A spin glass with unequal bonds on the Shastry–Sutherland lattice, repeating every 24 sites

The infinite Shastry–Sutherland lattice has sites (1,−2), (−2,−1), (2,1), (−1,2), repeated with periods (6,0) and (0,6), with metric R² = x² + y². Spins σ = ±1 have H = −Σ J σσ′, with bonds on the pairs at R² = 8 and those at 10. The couplings have periods (18,0) and (0,12). A cell's sites are a (1,−2), b (7,−2), c (13,−2), d (−2,−1), e (4,−1), f (10,−1), g (2,1), h (8,1), i (14,1), j (−1,2), k (5,2), l (11,2), m (1,4), n (7,4), o (13,4), p (−2,5), q (4,5), r (10,5), s (2,7), t (8,7), u (14,7), v (−1,8), w (5,8), x (11,8). Two letters name a bond, which may cross into the next cell. Unless listed, J = 1.

Sample 1: J = −1 on ae, ci, cx, dv, fl, gm, hl, io, or, rt, sv, tw, ux; J = −2 on bw, dj, nt, qw; J = 2 on bh, ij, lr, nr, op, pu, qs; J = −3 on as, av, bt, gj; J = 3 on bf, ew, hn, jm, ms, ou, pv, rx, tx.
Sample 2: J = −1 on cd, gm, ij, nr, tw; J = −2 on cu; J = 2 on dv, ew, fx, gj, hn, io, lr, mp, op, pu, rt; J = −3 on ad, as, hl, sw; J = 3 on be, bh, bt, dj, eg, gk, jm, ms, nq, or, qs, rx, tx, uv.
Sample 3: J = −1 on ad, bw, cx, gj, ij, mp, nq; J = −2 on ag, io, kq; J = 2 on cf, di, fh, fl, gk, gm, lo, ms, pu, pv, qs, rt; J = −3 on bf; J = 3 on as, ek, hn, il, jp, or, uv, ux.
Sample 4: J = −1 on ou, rt; J = −2 on nt; J = 2 on bw, cf, ci, di, dj, dv, eg, ek, gk, hn, ij, jm, qw; J = −3 on av, gj, il, sw; J = 3 on ad, ae, bf, bh, cd, gm, hk, lo, mp, ms, nr, qs, tw, ux.

Bound each sample's ground-state energy per cell, E₀, over all configurations of the infinite lattice.

Per cell, E = −S + 2W, where S is the sum of the strengths |J|, and W is that sum over the broken (positive) terms. A loop with a negative product of J is frustrated: it must break a bond. If such loops are weighted so that those through each term add to at most its strength, their total weight is at most W. Those tried here repeat no letter, and loops must close in the infinite lattice.

Sample 1 has S = 97. Its shortest candidates have 3 terms (aeg, asv, bew, btw, cdi, cfx, dij, ilo, lor, qsw, rtx), and the best weights give W ≥ 9. Breaking ae, be, cf, di, lo, rt, sv, sw, tw in every cell would pay for these, but gives bfxt no break. Allowing up to 4, 5 terms (23, 53 candidates) gives 14, 15.
The certificate puts weight 1 on asv, aeg, bew, cfx, dij, lor, qsw, rtx, cdvu, gkqm, hlrn, ijpo, nrxt, nqwt, bhkew. So E₀ ≥ −97 + 2·15 = −67.
Setting σ = +1 only on a, d, e, g, i, l, r, t, w, x breaks ae, be, cd, ek, fx, gk, ij, lo, nr, rt, sv, sw, tw, so W = 15 and E₀ = −67. The shortest loops proved 60% of W.

Sample 2 has S = 108. Its shortest candidates have 3 terms (adv, asv, btw, cdi, cux, dij, fhl, gjm, nrt, qsw), and the best weights give W ≥ 8. Breaking av, bw, cx, di, fh, gm, nr, qw in every cell would pay for these, but gives adjg no break. Allowing up to 4, 5, 6, 7 terms (20, 40, 102, 232 candidates) gives 10, 12, 12, 13.
The certificate puts weight 1 on adv, btw, cdi, fhl, nrt, qsw, adjg, cfxu, ijpo, cuorx, gknqsm, adjmqke, djgewsv. So E₀ ≥ −108 + 2·13 = −82.
Setting σ = +1 only on c, d, i, l, o, r, t, u, w, x, and reversing all spins with each step of (18,0) or (0,12), breaks av, cf, cx, di, dj, fl, gm, ij, nt, qw, tw, so W = 13 and E₀ = −82. The shortest loops proved 62% of W.

Sample 3 has S = 93. Its shortest candidates have 3 terms (adv, aeg, bew, bfh, btw, cfx, cux, dij, gjm, ilo, jmp), and the best weights give W ≥ 9. Breaking ad, ae, bh, bw, cx, dj, io, jm in every cell would pay for these, but gives bfxt no break. Allowing up to 4, 5 terms (21, 43 candidates) gives 13, 14.
The certificate puts weight 2 on ilo; 1 on adv, bfh, cux, dij, gjm, aekg, bfxt, gkqm, mpvs, nqwt, agews, bekhf. So E₀ ≥ −93 + 2·14 = −65.
Setting σ = +1 only on a, b, d, j, m, p, q, s, v, and reversing all spins with each step of (18,0), breaks ad, ae, be, bh, bt, cx, gm, ij, io, mp, qw, sw, so W = 14 and E₀ = −65. The shortest loops proved 64% of W.

Sample 4 has S = 110. Its shortest candidates have 3 terms (adv, asv, gjm, ilo, opu, qsw, rtx), and the best weights give W ≥ 10. Breaking as, dv, io, jm, op, qw, rt in every cell would pay for these, but gives adjg no break. Allowing up to 4, 5 terms (17, 35 candidates) gives 12, 14.
The certificate puts weight 2 on adv, gjm, qsw; 1 on ilo, opu, rtx, aews, cfli, gjpm, adcuv, cfhli. So E₀ ≥ −110 + 2·14 = −82.
Setting σ = +1 only on t, u, w, x, and reversing all spins with each step of (0,12), breaks as, dv, gj, il, pu, qw, rx, uv, so W = 14 and E₀ = −82. The shortest loops proved 71% of W.

All this took 0.4 s, with the cell's loops already listed.